A Coulomb centre in an anisotropic trap

(a) A particle in three dimensions has H = p₁² + p₂² + (4/9)p₃² − 2/r + x²/4 + z²/16, with ħ = 1 and momenta p₁, p₂, p₃ along x, y, z. Enclose its lowest energy E₀.
(b) As in (a), with H = p₁² + p₂² + (4/9)p₃² − 2/r + x² + z²/16.
(c) As in (a), with H = p₁² + p₂² + (4/9)p₃² − 2/r + 4x² + z²/16.

Bounds are rounded outwards (lower ones down, upper ones up). Gaps and percentages come from the rounded numbers as printed.

(a) Split the coefficient of pᵢ² as sᵢ² + tᵢ². Expanding Σ‖(sᵢ∂ᵢ + κxᵢ/r)ψ‖² ≥ 0 gives Σsᵢ²pᵢ² ≥ (κ/r)Σsᵢ(1 − xᵢ²/r²) − κ², and the last sum is at least that of the two smallest sᵢ, so κ can be set to cancel the Coulomb term. The rest of each kinetic term goes to the trap, as t²p² + w²x² ≥ tw.

All of the kinetic energy: s = (1, 1, 2/3) needs κ = 2/(2/3 + 1) = 6/5, so E₀ ≥ −36/25 = −1.44.

One share for all axes: s = (24/25, 24/25, 16/25) leaves t = (7/25, 7/25, 14/75), and needs κ = 2/(16/25 + 24/25) = 5/4, so E₀ ≥ −25/16 + 7/50 + 7/150 = −1651/1200 > −1.38.

A radial state sees the averages over the axes, (22/27)(−∇² + V) with V = 45r²/352 − 27/(11r); call the bracket's lowest level ε. The state ψ = e^(−ar) has ⟨rⁿ⁺¹⟩/⟨rⁿ⟩ = (n + 3)/(2a), and kinetic energy a². So ⟨−∇² + V⟩ = a² + 135/(352a²) − 27a/11, which has a minimum near a = 1.37, and a = 4/3 gives ε ≤ 16/9 + 1215/5632 − 36/11 < −1.27. Hence, from the unrounded value, E₀ ≤ (22/27)ε ≤ −64841/62208 < −1.04.

So −1.38 ≤ E₀ ≤ −1.04, a gap of 22% of the kinetic energy (1.54). Numerically (uncertified) E₀ ≈ −1.120. On the same scale the lower bounds −1.44 and −1.38 miss it by 21% and 17%, and the upper by 5.2%.

(b) All of the kinetic energy: s = (1, 1, 2/3) needs κ = 2/(2/3 + 1) = 6/5, so E₀ ≥ −36/25 = −1.44.

One share for all axes: s = (24/25, 24/25, 16/25) leaves t = (7/25, 7/25, 14/75), and needs κ = 2/(16/25 + 24/25) = 5/4, so E₀ ≥ −25/16 + 7/25 + 7/150 = −1483/1200 > −1.24.

A share for each axis: s = (12/13, 1, 2/3) leaves t = (5/13, 0, 0), and needs κ = 2/(2/3 + 12/13) = 39/31, so E₀ ≥ −1521/961 + 5/13 > −1.20.

A radial state sees the averages over the axes, (22/27)(−∇² + V) with V = 153r²/352 − 27/(11r); call the bracket's lowest level ε. Take ψ = (1 + 3r/2)φ with φ = e^(−9r/4), so that ψ′/φ = −27r/8 − 3/4. Averaging over the normalized φ², ⟨rⁿ⁺¹⟩/⟨rⁿ⟩ = 2(n + 3)/9, so ⟨1/r⟩ = 9/4, ⟨r⟩ = 2/3, ⟨r²⟩ = 16/27, ⟨r³⟩ = 160/243 and ⟨r⁴⟩ = 640/729. Then
  norm = ⟨9r²/4 + 3r + 1⟩ = 4/3 + 2 + 1 = 13/3
  kinetic = ⟨729r²/64 + 81r/16 + 9/16⟩ = 27/4 + 27/8 + 9/16 = 171/16
  potential = ⟨1377r⁴/1408 + 459r³/352 + 153r²/352 − 243r/44 − 81/11 − 27/(11r)⟩ = 85/99 + 85/99 + 17/66 − 81/22 − 81/11 − 243/44 = −5779/396
and ε ≤ (171/16 − 5779/396)/(13/3) = −6187/6864 < −0.90. Hence, from the unrounded value, E₀ ≤ (22/27)ε ≤ −6187/8424 < −0.73.

So −1.20 ≤ E₀ ≤ −0.73, a gap of 25% of the kinetic energy (1.87). Numerically (uncertified) E₀ ≈ −0.830. On the same scale the lower bounds −1.44, −1.24 and −1.20 miss it by 33%, 22% and 20%, and the upper by 5.3%.

(c) All of the kinetic energy: s = (1, 1, 2/3) needs κ = 2/(2/3 + 1) = 6/5, so E₀ ≥ −36/25 = −1.44.

One share for all axes: s = (12/13, 12/13, 8/13) leaves t = (5/13, 5/13, 10/39), and needs κ = 2/(8/13 + 12/13) = 13/10, so E₀ ≥ −169/100 + 10/13 + 5/78 = −257/300 > −0.86.

A share for each axis: s = (4/5, 1, 2/3) leaves t = (3/5, 0, 0), and needs κ = 2/(2/3 + 4/5) = 15/11, so E₀ ≥ −225/121 + 6/5 = −399/605 > −0.66.

A radial state sees the averages over the axes, (22/27)(−∇² + V) with V = 585r²/352 − 27/(11r); call the bracket's lowest level ε. Take ψ = (1 + 11r/4)φ with φ = e^(−11r/4), so that ψ′/φ = −121r/16. Averaging over the normalized φ², ⟨rⁿ⁺¹⟩/⟨rⁿ⟩ = 2(n + 3)/11, so ⟨1/r⟩ = 11/4, ⟨r⟩ = 6/11, ⟨r²⟩ = 48/121, ⟨r³⟩ = 480/1331 and ⟨r⁴⟩ = 5760/14641. Then
  norm = ⟨121r²/16 + 11r/2 + 1⟩ = 3 + 3 + 1 = 7
  kinetic = ⟨14641r²/256⟩ = 363/16
  potential = ⟨6435r⁴/512 + 585r³/64 + 585r²/352 − 297r/16 − 27/2 − 27/(11r)⟩ = 26325/5324 + 8775/2662 + 1755/2662 − 81/8 − 27/2 − 27/4 = −228663/10648
and ε ≤ (363/16 − 228663/10648)/7 < 0.18. Hence, from the unrounded value, E₀ ≤ (22/27)ε ≤ 8609/60984 < 0.15.

So −0.66 ≤ E₀ ≤ 0.15, a gap of 32% of the kinetic energy (2.51). Numerically (uncertified) E₀ ≈ −0.096. On the same scale the lower bounds −1.44, −0.86 and −0.66 miss it by 54%, 30% and 22%, and the upper by 9.8%.